Pairing of 16 active spin-½ fermions in momentum shells of a periodic square: quasi-spin bounds

Above three frozen levels, the model keeps four levels at ε = 0, 1, 4, 5 (in model units), with room for 4, 8, 4, 4 time-reversed pairs. Of the 16 spin-½ fermions, one in level 1 and one in level 3 stay unpaired (seniority 2), and their fixed energy 4 is left out. With p_j pairs in level j, and S₊ = Σ S_j₊ creating a pair in any state,
H = 2 p₂ + 8 p₃ + 10 p₄ − G S₊S₋, G = 1.5.
Bound the lowest energy E in this sector.

Bounds are rounded outwards (lower ones down, upper ones up), and the terms that go into them to the safe side. Gaps come from the printed numbers, unless stated otherwise.

Blocking leaves Ω = 3, 8, 3, 4 places for 7 pairs. The levels are quasi-spins 3/2, 4, 3/2, 2, with S_j₊S_j₋ = p_j(Ω_j − p_j + 1). The Fermi sea p = (3, 4, 0, 0) gives E ≤ 8 − 1.5·(3·1 + 4·5) = −26.5. The total quasi-spin is ≤ 9, so its Casimir gives S₊S₋ ≤ 7·12 = 84 and E ≥ 8 − 1.5·84 = −118. The state φ that attains 84 fills each level to 7/18, and has energy (7/18)·80 − 126 ≤ −94.8.

Pair vibrations (RPA). Close the lowest two levels, with eleven pairs and energy 16. Let b = S_j₋/√Ω_j above and S_j₊/√Ω_j below. Then b†b is at most the number of excitations and [b, b†] ≤ 1, so Bogoliubov's sum of squares for true bosons, if stable, still bounds H from below. Give the bosons the coupling 0.14, and bound the other 1.36 of G by the Casimir. The modes solve
3/z + 8/(z − 2) + 3/(8 − z) + 4/(10 − z) = 1/0.14.
At z = 3.6 the left side is at most 0.834 + 5.000 + 0.682 + 0.625 < 1/0.14, so this chemical potential is stable, and the roots below that are ≤ 0.28 and 3.6. Their shifts from the closed levels give the zero-point energy, and the four missing pairs count at the chemical potential, so E ≥ 16 − 4·3.6 − (0.28 − 0) − (3.6 − 2) − 1.36·84 ≥ −114.6.

Schur complement. The state φ draws 7 of 18 places without replacement, so its energy variance is (7·11/17)·[624/18 − (80/18)²] ≤ 67.55. Orthogonal to φ the quasi-spin is ≤ 8, so S₊S₋ ≤ 6·11 and H ≥ 8 − 1.5·66 = −91. With φ's energy rounded down, the lower root of (−94.89 − E)(−91 − E) = 67.55 gives E ≥ −101.40.

Barta. No off-diagonal element of H is positive, so E is at least the least local energy Hψ/ψ of any ψ > 0. With the amplitude Π x_j^p_j on each placement of the 7 pairs, Hψ/ψ = Σ 2ε_j p_j − G[7 + (Σ p_j/x_j)(Σ (Ω_j − p_j) x_j)]. For x = 1, 0.92, 0.74, 0.7, the five lowest of the 70 fillings p and the highest are
(0, 7, 0, 0): 14 − 1.5·(7 + 7.6087·8.94) ≥ −98.54
(1, 6, 0, 0): 12 − 1.5·(7 + 7.5218·8.86) ≥ −98.47
(2, 5, 0, 0): 10 − 1.5·(7 + 7.4348·8.78) ≥ −98.42
(3, 4, 0, 0): 8 − 1.5·(7 + 7.34783·8.7) ≥ −98.39
(0, 0, 3, 4): 64 − 1.5·(7 + (2530/259)·10.36) ≥ −98.30
(3, 0, 0, 4): 40 − 1.5·(7 + 8.7143·9.58) ≥ −95.73
So E ≥ −98.54.

Two-level pieces. Write H as a sum of three pieces, each with one step of the spectrum and a share of G, so that E is at least the sum of their minima. With q pairs above level k, a piece is tridiagonal in q, for two quasi-spins that Perron–Frobenius makes maximal.
k | piece | quasi-spins | q | lowest ≥
1 | 2 q − 0.27 S₊S₋ | 3/2, 15/2 | 4 to 7 | −11.556
2 | 6 q − 0.975 S₊S₋ | 11/2, 7/2 | 0 to 7 | −67.726
3 | 2 q − 0.255 S₊S₋ | 7, 2 | 0 to 4 | −18.941
Piece 1 has diagonal (−5.77, −5.93, −5.01, −3.01) and off-diagonal −0.27·(√165, √240, √189). Shifted by 11.556, its pivots are 5.79, 3.55, 1.61, 0.0069 > 0.
Piece 2 has diagonal (−34.125, −35.925, −33.825, −27.825, −17.925, −4.125, 13.575, 35.175) and off-diagonal −0.975·(√245, √432, √525, √512, √405, √240, √77). Shifted by 67.726, its pivots are 33.6, 24.9, 17.4, 11.2, 6.34, 2.86, 1.56, 56 > 0.
Piece 3 has diagonal (−14.28, −12.79, −10.28, −6.75, −2.2) and off-diagonal −0.255·(√224, 18, √300, √176). Shifted by 18.941, its pivots are 4.66, 3.03, 1.70, 0.707, 0.55 > 0.
Summing all three, E ≥ −98.23.

The projected BCS state (S₁₊ + 0.93 S₂₊ + 0.74 S₃₊ + 0.69 S₄₊)⁷|blocked⟩/7! has a squared norm of about 3810, the t⁷ coefficient of (1 + t)³ (1 + 0.8649 t)⁸ (1 + 0.5476 t)³ (1 + 0.4761 t)⁴. It has ⟨p⟩ ≈ 1.41, 3.47, 0.961, 1.16 and, from unrounded values, Σ 2ε_j⟨p_j⟩ ≤ 26.1915 and ⟨S₊S₋⟩ ≥ 82.35648, so E ≤ 26.1915 − 1.5·82.35648 ≤ −97.343. Barta's least and greatest local energies Hψ/ψ for a converged ψ > 0 (70 components, 20 ms) give −97.345 ≤ E ≤ −97.344, with ⟨p⟩ ≈ 1.42, 3.46, 0.966, 1.16. That upper bound is a gain of 70.844 on the sea, of which this projected state misses 0.0014%.

The column G = 1.5 gives the gap from each lower bound above to −97.344, as a share of that gain. The other two use their own gains, and retuned, unrounded bounds.
method | G = 0.375 | G = 1.5 | G = 6 | time
Casimir | 167% | 29% | 6.5% | <1 ms
bosons | 126% | 24% | 5.5% | 70 ms
Schur | 128% | 5.7% | 0.048% | <1 ms
Barta | 20% | 1.7% | 0.090% | 30 ms
two-level pieces | 26% | 1.3% | 0.065% | 30 ms